Two-electron density-matrix bounds for C₃HNO (SMILES O=C=NC#C), (8e, 8o)

The model geometry is planar Cs, with these bond lengths in Å: C1–O 1.15; C1–N 1.21; C2–N 1.27; C2–C3 1.21; C3–H 1.04. Angles: O–C1–N 180°, N–C2–C3 180°, C2–C3–H 180°, C2–N–C1 160°. H is the Coulomb Hamiltonian of 8 electrons in the 8 natural orbitals of a ¹A′ CASSCF/cc-pVDZ solution, with 13 inner orbitals (12 a′, 1 a″) kept full. This finite model is defined by its integrals in double precision, and its lower bounds say nothing about the continuum.

Orbitals (Cs labels; main atomic weights):
1 (a″): π(C–N); N 2p 65%, C2 2p 16%
2 (a′): in-plane π(C–N); N 2p 63%, C2 2p 16%
3 (a′): in-plane π(C2–C3); C3 2p 50%, C2 2p 35%
4 (a″): π(C2–C3); C3 2p 50%, C2 2p 35%
5 (a″): π*(C2–C3); C3 2p 46%, C2 2p 40%
6 (a′): in-plane π*(C2–C3); C3 2p 47%, C2 2p 43%
7 (a′): in-plane π*(C1–O, C1–N); C1 2p 46%, N 2p 21%, non-valence 11%
8 (a″): π*(C1–O, C1–N); C1 2p 44%, N 2p 24%, non-valence 10%

The determinant Φ with occupations |22220000⟩ lies at −243.4251 hartree. E is H's lowest singlet eigenvalue, in millihartree (mEh) from there, and −E will be called the correlation energy. How closely does each positivity condition bound E, and what does it forbid?

Energy bounds are rounded outwards (lower ones down, upper ones up). The gaps and percentages that follow come from the printed numbers, and are rounded down where marked ≥.

⟨H⟩ is linear in the one- and two-electron density matrices (the moments), so its minimum under conditions that every state obeys is a lower bound, here certified in interval arithmetic. The minimizing moments are called the optimum. With annihilators a, occupations n = a†a and their total N, ⟨B†B⟩ ≥ 0 for any linear combination B of monomials aa (D), a†a† (Q) or a†a (G). For aaa (T1) or a†aa (T2), the three-electron terms cancel in ⟨B†B + BB†⟩ ≥ 0. The moments are spin-invariant, and obey the sum rules ⟨X(N − 8)⟩ = ⟨XS_z⟩ = 0 for X = 1 or a†a. So the 8 electrons form 10 singlet and 18 triplet pairs, as do the 8 holes. The 580 distinct moments fill blocks of these sizes.
operators | A′ | A″
D, Q, spin 0 | 20 | 16
D, Q, spin 1 | 12 | 16
G, spin 0 | 32 | 32
G, spin 1 | 32 | 32
T1, spin 1/2 | 84 | 84
T1, spin 3/2 | 28 | 28
T2, spin 1/2 | 256 | 256
T2, spin 3/2 | 112 | 112

H couples Φ by V = 183 mEh to a function with occupations |22111100⟩ that lies Δ = 952 above it, so those two alone reach about Δ/2 − √(V² + Δ²/4) = −34. Full CI (900 ¹A′ functions) gives a state Ψ with the leading weights |22220000⟩ 0.907, |22111100⟩ 0.019, |22202000⟩ 0.014, |22020200⟩ 0.014, |11220011⟩ 0.0087, |20220020⟩ 0.0057 and occupations 1.966, 1.966, 1.937, 1.937, 0.061, 0.061, 0.036, 0.036. Ψ proves E ≤ −125.845 and is numerically exact, so a lower bound's gap to that is its own slack. Among cheaper upper bounds, CISD (81 functions) gives −116.3, CISDT (289 functions) gives −117.6 and CISDTQ (611 functions) gives −125.50.

In the ladder, Pauli caps each spin orbital at one electron. An eigenvalue is the least value of a condition's mean square over B with coefficients of norm 1, and the last column has those below −10⁻⁵ of the next two conditions, at each optimum.
conditions | E ≥ | gap | gap over −E | seconds | eigenvalues
D | −3803 | 3677.155 | 2922% | 0.2 | Q −2.9, G −12
D+Pauli | −3765 | 3639.155 | 2892% | 0.2 | Q −1.0, G −6.0
DQ | −1708 | 1582.155 | 1257% | 0.2 | G −3.0, T1 −0.50
DG | −143.00 | 17.155 | 14% | 0.3 | Q −0.026, T1 −0.023
DQG | −139.62 | 13.775 | 11% | 0.4 | T1 −0.010, T2 −0.018
DQG+T1 | −133.47 | 7.625 | 6.1% | 0.8 | T2 −0.0074
DQG+T2 | −127.105 | 1.260 | 1.0% | 6.5 | –
DQG+T1+T2 | −127.105 | 1.260 | 1.0% | 7.1 | –

D alone lets orbital 2 [in-plane π(C–N)] hold 3.15 electrons, and Pauli closes 1.0% of the D gap.

The D+Pauli optimum violates Q, for example on orbital 2 [in-plane π(C–N)]. For B = a†₂↑a†₂↓, B†B = (1−n₂↑)(1−n₂↓) = 1 − n₂↑ − n₂↓ + n₂↑n₂↓ has the mean 0.007 in Ψ, but −0.695 in that optimum. In all, Q closes 57% of the D+Pauli gap. Imposing this inequality alone gives E ≥ −3738, or 1.3% of the gain from Q.

The DQ optimum violates G, for example on orbitals 2 [in-plane π(C–N)], 3 [in-plane π(C2–C3)], 5 [π*(C2–C3)] and 8 [π*(C1–O, C1–N)]. Take B₁ = a†₃↓a₅↓ and B₂ = a†₂↑a₈↑.
rounded mean of | Ψ | DQ
B₁†B₁ = (1−n₃↓)n₅↓ = n₅↓ − n₃↓n₅↓ | 0.006 | 0.021
B₂†B₂ = (1−n₂↑)n₈↑ = n₈↑ − n₂↑n₈↑ | 0.003 | −0.039
B₁†B₂ = a†₅↓a₃↓a†₂↑a₈↑ = −a†₂↑a†₅↓a₈↑a₃↓ | −0.001 | −1.584
The last column's −0.039 for B₂ is already impossible, and the cross term makes it worse. For B = B₁ + B₂, ⟨B†B⟩ = 0.021 − 0.039 − 2×1.584 = −3.186, against 0.007 in Ψ. In all, G closes 99.1% of the DQ gap. Imposing this 2×2 block alone gives E ≥ −1703, or 0.3% of the gain from G. All of G on these 4 orbitals gives E ≥ −1702, or 0.4% of that gain.

The DG optimum violates Q, for example on orbitals 3 [in-plane π(C2–C3)] and 6 [in-plane π*(C2–C3)]. Take B₁ = a†₆↑a†₆↓ and B₂ = a†₃↑a†₃↓.
rounded mean of | Ψ | DG
B₁†B₁ = (1−n₆↑)(1−n₆↓) = 1 − n₆↑ − n₆↓ + n₆↑n₆↓ | 0.9573 | 0.9547
B₂†B₂ = (1−n₃↑)(1−n₃↓) = 1 − n₃↑ − n₃↓ + n₃↑n₃↓ | 0.0165 | 0.0183
B₁†B₂ = a₆↓a₆↑a†₃↑a†₃↓ = a†₃↑a†₃↓a₆↓a₆↑ | −0.1195 | −0.1410
In the last column the cross term's size exceeds the Cauchy–Schwarz limit √(0.9547×0.0183) = 0.1322. For B = B₁ + 6B₂, ⟨B†B⟩ = 0.9547 + 36×0.0183 − 12×0.1410 = −0.0785, against 0.1173 in Ψ. In all, Q closes 20% of the DG gap. Imposing this 2×2 block alone gains next to nothing. All of Q on these 2 orbitals gains next to nothing.

The DQG optimum violates T1, for example on orbitals 1 [π(C–N)], 5 [π*(C2–C3)] and 8 [π*(C1–O, C1–N)]. For B = a₈↑a₅↑a₁↑ (braces are anticommutators), {B†, B} = n₁↑n₅↑n₈↑ + (1−n₁↑)(1−n₅↑)(1−n₈↑) = 1 − n₁↑ − n₅↑ − n₈↑ + n₁↑n₅↑ + n₁↑n₈↑ + n₅↑n₈↑ has the mean 0.0004 in Ψ, but −0.0014 in that optimum. In all, T1 closes 45% of the DQG gap. Imposing this inequality alone gives E ≥ −139.60, or 0.3% of the gain from T1. All of T1 on these 3 orbitals gives E ≥ −139.60, or 0.3% of that gain.

The DQG optimum violates T2, for example on orbitals 1 [π(C–N)], 2 [in-plane π(C–N)], 3 [in-plane π(C2–C3)], 4 [π(C2–C3)], 5 [π*(C2–C3)] and 6 [in-plane π*(C2–C3)]. Take B₁ = a†₃↓a₆↑a₄↑, B₂ = a†₂↓a₆↑a₁↑ and B₃ = a†₆↓a₆↑a₅↑.
rounded mean of | Ψ | DQG
{B₁†, B₁} = (1−n₃↓)n₄↑n₆↑ + n₃↓(1−n₄↑)(1−n₆↑) = n₃↓ − n₃↓n₄↑ − n₃↓n₆↑ + n₄↑n₆↑ | 0.0347 | 0.0404
{B₂†, B₂} = n₁↑(1−n₂↓)n₆↑ + (1−n₁↑)n₂↓(1−n₆↑) | 0.0139 | 0.0141
{B₃†, B₃} = n₅↑n₆↑(1−n₆↓) + (1−n₅↑)(1−n₆↑)n₆↓ | 0.0080 | 0.0060
{B₁†, B₂} = [n₆↑ + (1−n₆↑)]a†₂↓a†₄↑a₃↓a₁↑ = a†₂↓a†₄↑a₃↓a₁↑ | −0.0011 | −0.0011
{B₁†, B₃} = [n₆↑ + (1−n₆↑)]a†₄↑a†₆↓a₅↑a₃↓ = a†₄↑a†₆↓a₅↑a₃↓ | 0.0132 | 0.0159
{B₂†, B₃} = [n₆↑ + (1−n₆↑)]a†₁↑a†₆↓a₅↑a₂↓ = a†₁↑a†₆↓a₅↑a₂↓ | 0.0024 | 0.0069
For B = B₁ + B₂ − 2B₃, the last column gives ⟨B†B + BB†⟩ = 0.0404 + 0.0141 + 4×0.0060 − 2×0.0011 − 4×0.0159 − 4×0.0069 = −0.0149, against 0.0160 in Ψ. In all, T2 closes 91% of the DQG gap. Imposing this 3×3 block alone gives E ≥ −139.51, or 0.9% of the gain from T2. All of T2 on these 6 orbitals gives E ≥ −136.82, or 22% of that gain.

T2 closes 83% of the DQG+T1 gap. Its eigenvalue −0.0074 at that optimum belongs to B = 0.33 n₆↑a₃↑ − 0.27 a†₆↑a₇↑a₃↑ − 0.27 a†₅↑a₆↑a₄↑ − 0.22 a†₂↓a₃↓a₃↑ − 0.21 a†₆↓a₇↓a₃↑ + …

The optima's moments, here and above, are uncertified. In this selection, n with no arrow counts both spins, and S is an orbital's spin.
rounded mean of | Ψ | DQG+T1+T2 | DQG+T1 | DQG | DQ
n₁ | 1.966 | 1.965 | 1.962 | 1.959 | 1.000
n₂ | 1.966 | 1.965 | 1.961 | 1.959 | 1.000
n₃, n₄ | 1.937 | 1.935 | 1.931 | 1.927 | 1.000
n₅ | 0.061 | 0.064 | 0.069 | 0.073 | 1.000
n₆ | 0.061 | 0.063 | 0.067 | 0.071 | 1.000
n₇ | 0.036 | 0.037 | 0.040 | 0.043 | 1.000
n₈ | 0.036 | 0.037 | 0.039 | 0.041 | 1.000
a†₅↑a†₅↓a₄↓a₄↑ | −0.120 | −0.121 | −0.125 | −0.135 | 0.000
a†₆↑a†₆↓a₃↓a₃↑ | −0.120 | −0.121 | −0.124 | −0.135 | 0.000
a†₇↑a†₇↓a₂↓a₂↑ | −0.078 | −0.078 | −0.084 | −0.093 | 0.000
S₃·S₆ | −0.013 | −0.013 | −0.015 | −0.014 | 0.000
S₄·S₅ | −0.013 | −0.013 | −0.015 | −0.013 | 0.000

So −127.105 ≤ E ≤ −125.845. CISD provably holds at least 116.3/139.62 ≥ 83.2% of the correlation energy by DQG, and 116.3/127.105 ≥ 91.4% by DQG+T1+T2.